Band minimum with Rashba spin–orbit coupling, in a centred rectangular lattice with plane group cm

A spin-½ particle in the infinite plane has H = p² + 0.5 p₁σy − 0.5 p₂σx + V, where p₁ and p₂ are the components of −i∇ along ∇x and across it (on the side of ∇y), and

V = 2.5 C₁ − 2 C₂
C₁ = cos x cos y
C₂ = sin 2y

The coordinates are the phases bᵢ·r of the conventional cell's reciprocal basis, so ∇² = ∂x² + 1.5∂y², with energies in units of ħ²b₁²/2m. Reciprocal vectors G = (h, j) have integer entries with h + j even, and |G|² = h² + 1.5j². Bound its least energy E₁ over all Bloch vectors.

Bounds are rounded outwards (lower ones down, upper ones up), and squared distances are rounded up. Percentages come from the printed numbers.

Term by term V ≥ −(2.5×1 + 2×1) = −4.5, and subdividing the cell proves V ≥ v = −3.93. First bound E₀, the least energy of p² + V, whose eigenfunction is positive and so fully symmetric.

function | t = p² | mean square
f₁ = 1 | 0 | 1
f₂ = cos x cos y | 2.5 | 1/4
f₃ = cos x sin y | 2.5 | 1/4
f₄ = cos 2x | 4 | 1/2
f₅ = cos 2y | 6 | 1/2
f₆ = sin 2y | 6 | 1/2
f₇ = cos 2x cos 2y | 10 | 1/4
f₈ = cos x sin 3y | 14.5 | 1/4

C₁f₁ = f₂
C₂f₁ = f₆
Vf₁ = 2.5 f₂ − 2 f₆
C₁f₂ = (1/4) f₁ + (1/4) f₄ + (1/4) f₅ + (1/4) f₇
C₂f₂ = (1/2) f₃ + (1/2) f₈
Vf₂ = 0.625 f₁ − f₃ + 0.625 f₄ + 0.625 f₅ + 0.625 f₇ − f₈

Orthogonal to f₁ and f₂, p² + V ≥ t + v ≥ 2.5 − 3.93 = −1.43. So E = −1.842 is a lower bound if the Schur complement of p² + V − E on f₁ and f₂ is nonnegative. Each other function lowers that by at most the product of its couplings over t + v − E, which leaves [[a, b], [b, c]], with
a = 1.842 − 2/3.912 ≥ 1.3307
c = 1.0855 − 0.25/0.412 − 0.1953125/1.912 − 0.1953125/3.912 − (25/256)/7.912 − 0.25/12.412 ≥ 0.2941
b = 0.625
As a > 0 and ac ≥ b², E₀ ≥ −1.842. From above, f₁ + u f₂ has energy (1.25 u + 0.625 u²)/(1 + 0.25 u²), and u = −0.83 gives E₀ ≤ −0.517. More functions give −0.94004 ≤ E₀ ≤ −0.94003.

Without V the least energy is min [p² − 0.5 |p|] = −0.0625, so E₁ ≥ −3.9925. Multiplying the minimizing spinor plane wave by that eigenfunction gives E₁ ≤ E₀ − 0.0625 ≤ −1.0025. Completing squares, H = (p₁ + 0.25σy)² + (p₂ − 0.25σx)² − 0.125 + V. A gauge field, even a matrix one, can't bring the kinetic energy below that of the spinor's modulus, so this diamagnetic inequality gives E₁ ≥ E₀ − 0.125 ≥ −1.0651. Or give a share s of p² to the spin terms and the rest to V, and add the two parts' least energies. These rows include the best of s = 0.1, 0.2, …, 0.9:

s | spin part ≥ | lattice part ≥ | E₁ ≥
0.2 | −0.3125 | −1.1393 | −1.4518
0.4 | −0.1563 | −1.4159 | −1.5722

V's symmetries, with the spin turned to match, and time reversal leave 1/4 of the zone, a quadrilateral with corners Γ = (0, 0), (1, 0), (1, 1/6) and (0, 5/6). Keep 138 spinor waves, and use H ≥ p² − 0.5 |p| − 3.93 on the rest, with |p| ≥ |G| − max |k|, in a Schur complement at energy 1.1, to get a lower matrix. Cut the domain into cells, and let μ be the lower matrix's least eigenvalue at k, which is at most the lowest band there. For any point c, μ − |k − c|² is concave in k, so its least value at the corners bounds the whole cell. With rounded entries, eight triangles give E₁ ≥ −1.1261:

corners | μ there | c | squared distance to c | least difference
Γ, (1/2, 0), (1/2, 1/12) | −1.0051, −1.0098, −1.0071 | (0.25, 0.03) | 0.0639, 0.0639, 0.0668 | −1.0739
Γ, (1/2, 1/12), (1/4, 1/4) | −1.0051, −1.0071, −1.0232 | (0.25, 0.07) | 0.0699, 0.0628, 0.0486 | −1.0750
Γ, (1/2, 1/2), (0, 5/12) | −1.0051, −0.9262, −1.0112 | (0.22, 0.22) | 0.1210, 0.1960, 0.1065 | −1.1261
(0, 5/12), (1/2, 1/2), (0, 5/6) | −1.0112, −0.9262, −0.8903 | (0.15, 0.53) | 0.0418, 0.1239, 0.1606 | −1.0530
(1/4, 1/4), (1/2, 1/12), (1/2, 1/2) | −1.0232, −1.0071, −0.9262 | (0.4, 0.23) | 0.0231, 0.0423, 0.1194 | −1.0494
(1/2, 0), (1, 0), (1/2, 1/12) | −1.0098, −0.8500, −1.0071 | (0.59, 0.03) | 0.0095, 0.1695, 0.0124 | −1.0195
(1/2, 1/12), (1, 0), (1, 1/6) | −1.0071, −0.8500, −0.8903 | (0.64, 0.11) | 0.0207, 0.1478, 0.1345 | −1.0278
(1/2, 1/12), (1, 1/6), (1/2, 1/2) | −1.0071, −0.8903, −0.9262 | (0.61, 0.23) | 0.0444, 0.1582, 0.1215 | −1.0515

Ritz's value at about (0.260, 0), found by the bisection below, gives E₁ ≤ −1.038005. The slack is the distance to the best upper bound, as a share of E₀ − E₁ ≈ 0.0980. Now bisect the worst cell repeatedly, each half keeping its parent's bound if that is better. Here the corner values and distances aren't rounded.

method | E₁ ≥ | slack | time
diamagnetic | −1.0651 | 28% | –
sharing, s = 0.2 | −1.4518 | 422% | –
two triangles | −1.3487 | 317% | 40 ms
eight triangles | −1.1243 | 88% | 0.2 s
30 triangles | −1.0423 | 4.4% | 0.98 s
120 triangles | −1.038008 | 0.0031% | 4.1 s

So −1.038008 ≤ E₁ ≤ −1.038005. At Γ the band is at least −1.0051, so the minimum isn't there. The spin terms gain between 1.56 and 1.57 times what they do without V. At other couplings:

spin–orbit terms times | E₀ − E₁ | without V | a near-best k
0.5 | [0.0243, 0.0244] | 0.0156 | (0.13, 0)
1 | [0.0979, 0.0980] | 0.0625 | (0.26, 0)
1.5 | [0.2218, 0.2219] | 0.1406 | (0.41, 0)